The best shape of cluster for the ionic t–V model on the Lieb lattice at n = 1/2

Spinless fermions move on an infinite two-dimensional lattice with sites A, B and C in each cell. Each cell's bonds, with the far end's cell offset in brackets, are A–B, A–C, B–A(1,0), C–A(0,1). Coordination numbers are 4 for A, and 2 for B and C.

  H = Σ_bonds [−t T_ij + V q_i q_j] + Σ_sites ε q_i,

with T_ij = c†_i c_j + h.c. and q_i = n_i − ½. Here t = 1 and V = 1; ε = −1 on A; ε = 1 on B and C. There are n = 1/2 fermions per site, or 3/2 per cell, and e is the ground-state energy per site.

Which of these clusters of five sites gives the highest lower bound on e? Sites are named by position, so B10 is site B of cell (1,0).
  (a) A00 B00 C00 A01 A10
  (b) A00 B00 C00 A01 B01
  (c) A01 B01 C10 A11 C11
  (d) B01 C10 A11 B11 C11

Bounds are rounded outwards (lower ones down, upper ones up). Gaps come from the printed numbers.

Averaging a ground state over the lattice's symmetries keeps its energy and gives equivalent terms equal means. The equivalent sites are B ~ C. So if a cluster operator h has the same total coefficient, for each type of term, as one cell of H − μ Σ q_i, then 3e = ⟨h⟩, which is at least the lowest level λ of h over all sectors of particle number. Each bound has its own best μ, and a cluster's means refer to a mixture of the lowest states of h with the right density. A cell has four bonds, so with the sites numbered as listed, equal weights are:
cluster | bonds | shape | weight of a bond | of a site (A, B)
(a) | 12 13 25 34 | path | 1 | 1/3, 1
(b) | 12 13 34 45 | path | 1 | 1/2, 2/3
(c) | 12 24 34 45 | tree | 1 | 1/2, 2/3
(d) | 13 23 34 35 | star | 1 | 1, 1/2

Upper bounds come from trial states. Uncorrelated sites, filled at random so as to minimize just the on-site terms, have energy −0.5. A Hartree–Fock state in a tripled cell (densities that differ by up to 0.58 on equivalent sites) gives e ≤ −0.8366. Separate strips holding 15/16 of the bonds, in matrix-product states of bond dimension 50, give e ≤ −0.8252. A gap is the distance from a lower bound to −0.8366, relative to the energy −0.5 + 0.8366 = 0.3366 gained over the uncorrelated sites.

Each bound is at its best μ. N lists the particle numbers in one optimal mixture, with uncertified probabilities.
cluster | equal weights | optimized weights | gap | N | seconds
(a) | −1.2462 | −1.1518 | 94% | 2 (0.06), 3 (0.94) | <0.1
(b) | −1.1447 | −1.1281 | 87% | 2 (0.40), 3 (0.60) | <0.1
(c) | −1.1149 | −0.9794 | 42% | 1 (0.02), 2 (0.53), 3 (0.27), 4 (0.18) | <0.1
(d) | −0.8783 | −0.8783 | 12% | 1 (0.58), 4 (0.42) | <0.1

Cluster (d) is best either way. Reweighting helps (c) most, by 0.1355.

The weights of (a), at μ = 1.36, round to
  h = −3.48(T_12 + T_13)/2 − 0.52(T_25 + T_34)/2 + 3(q_1 q_2 + q_1 q_3)/2 + (q_2 q_5 + q_3 q_4)/2 − 2.5 q_1 + 0.14(q_4 + q_5)/2 − 0.72(q_2 + q_3)/2.
With 0, 1, 2, … fermions the lowest levels are about 2.54, −2.94, −3.454, −3.455, −2.97, −0.54. The proved minimum gives e ≥ −3.4553/3 ≥ −1.1518.

The weights of (c), at μ = 1.42, round to
  h = −0.06 T_12 − 1.29 T_24 − 2.65(T_34 + T_45)/2 − 0.08 q_1 q_2 + 1.5 q_2 q_4 + 2.58(q_3 q_4 + q_4 q_5)/2 − 0.01 q_1 − 2.41 q_4 − 0.27 q_2 − 0.57(q_3 + q_5)/2.
The levels are about 2.63, −2.939, −2.935, −2.940, −2.945, −0.63. The proved minimum gives e ≥ −2.9447/3 ≥ −0.9816. A separate certificate, not shown, has less rounded coefficients, and its own minimum over all particle numbers gives −0.9794.

For (d) the weights, at μ = 1.47, round to
  h = −4(T_13 + T_23 + T_34 + T_35)/4 + 4(q_1 q_3 + q_2 q_3 + q_3 q_4 + q_3 q_5)/4 − 2.47 q_3 − 0.94(q_1 + q_2 + q_4 + q_5)/4.
The levels are about 2.70, −2.634, −2.56, −2.55, −2.636, −0.71. The proved minimum gives e ≥ −2.6360/3 ≥ −0.8787. A separate certificate with less rounded coefficients gives −0.8783.

The gap 0.0417 of (d) splits among the terms of H by the difference of their uncertified means:
term | coefficient per site | mean in the bound | in the best trial state | part of the gap
T_ij | −4/3 | 0.4187 | 0.3976 | 0.028
q_i q_j | 4/3 | −0.1223 | −0.0890 | 0.044
q_i on A | −1/3 | 0.2354 | 0.2818 | −0.015
q_i on B and C | 2/3 | −0.1177 | −0.1409 | −0.015

Two shapes can share H, each adding its own λ. Pairing (d) with (a), (b) or (c) gains nothing at this precision.

Result: −0.8783 ≤ e ≤ −0.8366, a gap of 12%. The lower bound comes from the separate certificate for cluster (d).

With V tripled, the optimized bounds become (a) −1.5516, (b) −1.5250, (c) −1.3780 and (d) −1.2991, so the lead is unchanged.